Replacing an exponential by a rational function for a Gaussian well in three dimensions

(a) A particle in three dimensions has H = −∇² + V with V = 4r² − 40e^(−r²) (ħ²/2m = 1). E₀ is its lowest energy with angular momentum ℓ = 1. Enclose E₀ using only rational arithmetic for the lower bound.
(b) As in (a), with V = 4r² − 150e^(−r²).

Bounds are rounded outwards (lower ones down, upper ones up). Gaps and percentages come from the rounded numbers as printed.

(a) Writing ψ = rYf(r), with Y a spherical harmonic, makes f a radial function in 5 dimensions, with ∇²f = f″ + 4f′/r and weight r⁴.

For real W(r), integrating ‖f′ + Wf‖² by parts gives H = A†A + U, with A = d/dr + W and U = V + div W − W², where div W = W′ + 4W/r (it is enough to treat f that vanish near r = 0). As A†A ≥ 0, E₀ ≥ inf U, and a number lies under U if the difference can be written with no negative term. Cutting the series of e^(r²) makes the well deeper, so V may be replaced by a rational function under it.

With V ≥ 4r² − 40/(1 + r²) and W = 11r/(r² + 2),
  div W − W² = −22(4r² − 5)/(r² + 2)²
  (r² + 1)(r² + 2)²(U + 71/5) = 4r⁸ + 171r⁶/5 − 25r⁴ − 42r²/5 + 34/5 = (r² − 3/5)²(4r⁴ + 39r² + 170/9) + 331r⁴/225 + 17r²/75 ≥ 0
so E₀ ≥ −71/5 = −14.2.

With V ≥ 4r² − 40/(1 + r² + r⁴/2) and W = 112r/(5(r² + 4)),
  div W − W² = −112(97r² − 100)/(25(r² + 4)²)
  (r² + 4)²(r⁴ + 2r² + 2)(U + 12) = 4r¹⁰ + 52r⁸ − 4464r⁶/25 + 2472r⁴/25 + 2272r²/25 = r²(r² − 5/3)²(4r⁴ + 196r²/3 + 2108/75) + 7484r⁴/675 + 8644r²/675 ≥ 0
so E₀ ≥ −12.

Upper bound. With the true V, f = e^(−ar²/2) has ⟨H⟩ = 5a/2 + 10/a − 40(a/(a + 1))^(5/2), least near a = 5.02. For a = 5, E₀ ≤ 25/2 + 2 − 40(5/6)^(5/2) = 29/2 − 125√30/27 < −10.857.

So −12.000 ≤ E₀ ≤ −10.857, a gap of 9.2% of the kinetic energy (12.4). Numerically (uncertified) E₀ ≈ −10.9248. On the same scale the lower bounds −14.200 and −12.000 miss it by 26% and 8.7%, and the upper by 0.55%.

(b) With V ≥ 4r² − 150/(1 + r²) and W = 22r/(r² + 2),
  div W − W² = −22(19r² − 10)/(r² + 2)²
  (r² + 1)(r² + 2)²(U + 193/2) = 4r⁸ + 233r⁶/2 − 107r⁴/2 − 10r² + 6 = (r² − 2/5)²(4r⁴ + 1197r²/10 + 75/2) + 103r⁴/25 + 106r²/125 ≥ 0
so E₀ ≥ −193/2 = −96.5.

With V ≥ 4r² − 150/(1 + r² + r⁴/2) and W = 24r/(r² + 2),
  div W − W² = −24(21r² − 10)/(r² + 2)²
  (r² + 2)²(r⁴ + 2r² + 2)(U + 468/5) = 4r¹⁰ + 588r⁸/5 + 568r⁶/5 + 1532r⁴/5 − 992r²/5 + 144/5 = (r² − 1/4)²(4r⁶ + 598r⁴/5 + 3463r²/20 + 86463/320) + (36897/320)(r² − 9/28)² ≥ 0
so E₀ ≥ −468/5 = −93.6.

With V ≥ 4r² − 150/(1 + r² + r⁴/2 + r⁶/6) and W = 24r/(r² + 2),
  div W − W² = −24(21r² − 10)/(r² + 2)²
  (r² + 2)²(r⁶ + 3r⁴ + 6r² + 6)(U + 467/5) = 4r¹² + 607r¹⁰/5 + 1189r⁸/5 + 4754r⁶/5 + 4554r⁴/5 − 3024r²/5 + 408/5 = (r² − 1/4)²[(r² − 3)²(4r⁴ + 737r²/5 + 2176/15) + 7958r⁴/15 + 1559r²/5] + 9441r⁸/20 + 1419r⁶/16 ≥ 0
so E₀ ≥ −467/5 = −93.4.

Upper bound. With the true V, f = e^(−ar²/2) has ⟨H⟩ = 5a/2 + 10/a − 150(a/(a + 1))^(5/2), least near a = 10.7. For a = 11, E₀ ≤ 55/2 + 10/11 − 150(11/12)^(5/2) < −92.26.

So −93.40 ≤ E₀ ≤ −92.26, a gap of 4.3% of the kinetic energy (26.6). Numerically (uncertified) E₀ ≈ −92.335. On the same scale the lower bounds −96.50, −93.60 and −93.40 miss it by 16%, 4.8% and 4.0%, and the upper by 0.28%.